Certified bond orders and charges of furfural in the Hubbard model

The molecule is C₅H₄O₂, with the SMILES O=Cc1ccco1. Its seven heavy atoms, numbered in that order, have one π orbital each, and the seven bonds are 1–2–…–7 and 3–7. The Hamiltonian is H = −t Σ hᵢⱼ + Σ εᵢnᵢ + U Σ nᵢ↑nᵢ↓, where hᵢⱼ = Σσ (c†ᵢσ cⱼσ + h.c.) hops along a bond. Here t = 1 and U = 6, so energies are in units of t. The site energy εᵢ is −1 on oxygen 1, −5 on oxygen 7, and 0 elsewhere.

Consider the lowest state of this finite lattice model with eight π electrons and total spin S = Sᶻ = 0, or the equal mixture if there are several. We bound its expectation values of 12 local operators X, such as h₁₂, n₇, n₂↑n₂↓ and S₁·S₂. A bond's order is ⟨hᵢⱼ⟩/2.

Bounds are rounded outwards (lower ones down, upper ones up, after a tiny safety margin that can shift even round values). Ratios and percentages come from the printed numbers.

The Hückel levels are −5.395, −1.863, −1.427, −0.709, 0.350, 1.259 and 1.784, so eight free electrons close a shell below a gap of 1.059. Atom by atom, the frontier orbitals are (0.46, −0.13, −0.55, −0.26, 0.36, 0.52, 0.01) at −0.709 and (0.40, −0.54, −0.21, 0.48, 0.04, −0.50, 0.13) at 0.350. A Lanczos vector of spin 0 over 1225 determinants shows that the lowest singlet has ⟨H⟩ ≤ −7.7452, against −7.0392 for the best determinant found, a correlation energy of 0.7060. So that singlet's ⟨X⟩ lies between the least and greatest values over all moments that obey its ceiling on ⟨H⟩, make ⟨A†B⟩ a positive semidefinite matrix, and have ⟨A†Z⟩ = 0 for Z = Σnᵢ − 8 and the total Sᶻ and S⁺. They are also invariant under spin rotations. A and B run over 1, cᵢσ, nᵢ, nᵢ↑nᵢ↓, cᵢ↑cᵢ↓ and the spins Sᵢ and the families below, together with adjoints, spin-rotated images and i ↔ j.

level | added | moments | ⟨H⟩ ≥ | room under the ceiling | room/correlation energy | seconds for all X
1 | nᵢ↓cᵢ↑ on the 7 atoms | 224 | −8.2811 | 0.5359 | 76% | 3.1
2 | Sᶻᵢcⱼ↑ + S⁻ᵢcⱼ↓ on the 7 bonds; Sᶻᵢcₖ↑ + S⁻ᵢcₖ↓ on the 8 pairs i, k two bonds apart | 806 | −7.8278 | 0.0826 | 12% | 28
3 | three-site density matrices, ρ ⪰ 0 on the 8 connected triples; Sᵢ×Sⱼ on the 7 bonds; nᵢcⱼ↑ on the 7 bonds; c†ᵢσ cⱼσ′ and cᵢσ cⱼσ′ on the 7 bonds | 1728 | −7.7906 | 0.0454 | 6.4% | 200
4 | stationarity conditions, ⟨[H, A†B]⟩ = 0, true of any eigenstate, for A and B of the form cᵢ↑ or nᵢ↓cᵢ↑ | 1769 | −7.7802 | 0.0350 | 5.0% | 200

Each end of each interval on ⟨X⟩ has its own verified certificate.

X | free electrons | level 1 | level 2 | level 3 | level 4 | trial state
h₁₂ | 1.447 | [0.03, 1.77] | [0.64, 1.38] | [0.738, 1.293] | [0.894, 1.116] | 1.058
h₂₃ | 1.064 | [−0.10, 1.58] | [0.27, 1.02] | [0.346, 0.902] | [0.411, 0.767] | 0.559
h₃₄ | 1.420 | [−0.05, 1.62] | [0.59, 1.30] | [0.703, 1.227] | [0.807, 1.078] | 0.976
h₃₇ | 0.438 | [−0.20, 1.12] | [0.23, 0.72] | [0.288, 0.646] | [0.406, 0.508] | 0.460
h₆₇ | 0.537 | [−0.19, 1.17] | [0.23, 0.72] | [0.282, 0.639] | [0.413, 0.509] | 0.453
h₁₂ − h₆₇ | 0.910 | [−0.67, 1.56] | [0.10, 0.98] | [0.229, 0.884] | [0.436, 0.667] | 0.605
n₂ | 0.704 | [0.74, 1.29] | [0.898, 1.076] | [0.9211, 1.0469] | [0.9728, 0.9974] | 0.9820
n₇ | 1.917 | [1.54, 2.00] | [1.789, 1.962] | [1.826, 1.950] | [1.879, 1.918] | 1.902
n₂↑n₂↓ | 0.124 | [−0.01, 0.32] | [0.016, 0.124] | [0.0243, 0.1010] | [0.0463, 0.0683] | 0.0535
n₇↑n₇↓ | 0.919 | [0.55, 1.00] | [0.791, 0.962] | [0.828, 0.951] | [0.880, 0.919] | 0.903
S₁·S₂ | −0.196 | [−0.75, 0.75] | [−0.68, −0.35] | [−0.663, −0.428] | [−0.649, −0.468] | −0.600
S₃·S₇ | −0.018 | [−0.46, 0.46] | [−0.091, 0.015] | [−0.062, 0.001] | [−0.043, −0.006] | −0.024

Level 2 proves that bond 1–2 has a higher order than 6–7 and that the interaction lowers ⟨S₁·S₂⟩. Level 3 proves that the interaction lowers ⟨n₂↑n₂↓⟩. Level 4 proves that atom 2 has a positive π charge. Subtracting level 4's intervals of h₁₂ and h₆₇ would give [0.385, 0.703], 1.38 times as wide as bounding the difference itself. Stationarity narrows the intervals by 23% for S₁·S₂ up to 80% for n₂.

A worse trial state raises the ceiling. At level 3 the interval for h₆₇ then grows like this:

ceiling raised by | room | interval | width/√room
0 | 0.0454 | [0.282, 0.639] | 1.7
0.05 | 0.0954 | [0.199, 0.714] | 1.7
0.1 | 0.1454 | [0.134, 0.770] | 1.7
0.7 | 0.7454 | [−0.313, 1.130] | 1.7

From the first row to the third, the width goes as the room to the power 0.50, near the ½ expected if the least energy at fixed ⟨X⟩ is quadratic in ⟨X⟩.